Vibrational levels v = 0 to 4 of ¹²C¹⁹F⁻

The ³Σ⁻ state of ¹²C¹⁹F⁻, not rotating and with electron spin ignored, is modelled in cm⁻¹ on the whole line by

H = −11.09 d²/dx² + V, V = 13620y² − 300y³ + 1400y⁴ + 1800y⁵ + 1100y⁶, y = 1 − e⁻ˣ < 1.

Here x = 2.2(r − 1.458) for a bond length r in Å, and the reduced mass 7.3546 u gives the kinetic coefficient K = 11.09. V was fitted to CCSD(T)/def2-TZVPPD energies from 1.24 to 1.89 Å (rms error 1 cm⁻¹ about its unrounded minimum) and made to keep a single well outside that range; the rounded numbers define H.

Enclose the eigenvalues E₀ < … < E₄. Could a single Morse curve have these 5 levels? All claims are about this model, not about experiment.

Bounds, including derived ones and any figure marked "at least", are rounded outwards (lower ones down, upper ones up). Unless stated otherwise, widths and differences come from the printed numbers.

A lower bound on E₄ from a trial function needs one on E₅ first. The Morse curve M = 14000y² − 28 lies under V, since V − M ≈ 28 − 380y² − 300y³ + 1400y⁴ + 1800y⁵ + 1100y⁶ is never negative for y ≤ 1 (Sturm's theorem). Its levels, 788.0609(v + ½) − 11.09(v + ½)² − 28, are lower bounds by the min–max principle: E₀ ≥ 363.2, E₁ ≥ 1129.1, E₂ ≥ 1872.8, E₃ ≥ 2594.3, E₄ ≥ 3293.7 and E₅ ≥ 3970.8.

As trial functions take φ_v = exp(−(35.05 − v)x − 35.55e⁻ˣ) L_v^(70.1 − 2v)(71.1e⁻ˣ), with L a Laguerre polynomial. They are the eigenfunctions of a Morse curve close to 14016y², and their mean energies ε and variances σ² are rational. Kato's inequalities, ε − σ²/(β − ε) ≤ E_v ≤ ε + σ²/(ε − α) for E_(v−1) ≤ α < ε < β ≤ E_(v+1), pass each level's best bound so far to its neighbour. Going down, the first step is 3312.6623 − 292.49/(3970.8 − 3312.6623) for E₄. Going up from E₀ ≤ 386.699, the first step is 1144.9584 + 60.69/758.2594 for E₁.

v | ε | σ² | lower | upper
0 | 386.6988 | 32.02 | 386.656 | 386.699
1 | 1144.9584 | 60.69 | 1144.876 | 1145.039
2 | 1884.8940 | 96.938 | 1884.759 | 1885.025
3 | 2607.2418 | 124.94 | 2607.064 | 2607.415
4 | 3312.6623 | 292.49 | 3312.217 | 3313.078

Lehmann's method uses all functions at once: if (H − λ)(H − 3970.8) is negative on a j-dimensional space, at least j levels lie between λ and 3970.8, and as at most 5 lie below that, E_(5−j) > λ. Take exp(−(31.05 + k)x − 35.55e⁻ˣ) for k = 0, …, N − 1, which span φ₀ to φ₄ at N = 5. With Ritz values from above, the widths, in parts per million of the fundamental (758.2 cm⁻¹), are as follows. The first row is the table above, and the others are taken before rounding. Only the first row's time includes optimizing the exponents.

functions | E₀ | E₁ | E₂ | E₃ | E₄ | time
one each | 57 | 210 | 350 | 460 | 1100 | 600 ms
N = 5 | 0.25 | 1.7 | 29 | 84 | 550 | 7 ms
N = 9 | <0.001 | <0.001 | 0.021 | 0.12 | 130 | 8 ms
N = 13 | <0.001 | <0.001 | <0.001 | 0.0020 | 0.020 | 10 ms

Combining the same 5 functions divides the width by 230 for E₀, and by 2.0 for E₄. To these digits no ε falls below its level, though only that of φ₀ is an upper bound in general. The best of these enclosures for ¹²C¹⁹F⁻, rounded outwards, are:

v | E_v | E_v − 2E_(v−1) + E_(v−2)
0 | [386.67609, 386.67610] | –
1 | [1144.92065, 1144.92066] | –
2 | [1884.89072, 1884.89073] | [−18.27451, −18.27447]
3 | [2607.23513, 2607.23514] | [−17.62568, −17.62564]
4 | [3312.47365, 3312.47368] | [−17.10591, −17.10585]

A Morse spectrum has equal second differences, so these levels are not one. Extrapolating it from the lowest three gives 6E₂ − 8E₁ + 3E₀ for v = 4. That lies in [3310.00731, 3310.00748], and is too low by at least 2.4 cm⁻¹.

Gaps and ratios use the printed bounds unless stated. Intermediate decimals and uncertified values are each rounded from full precision.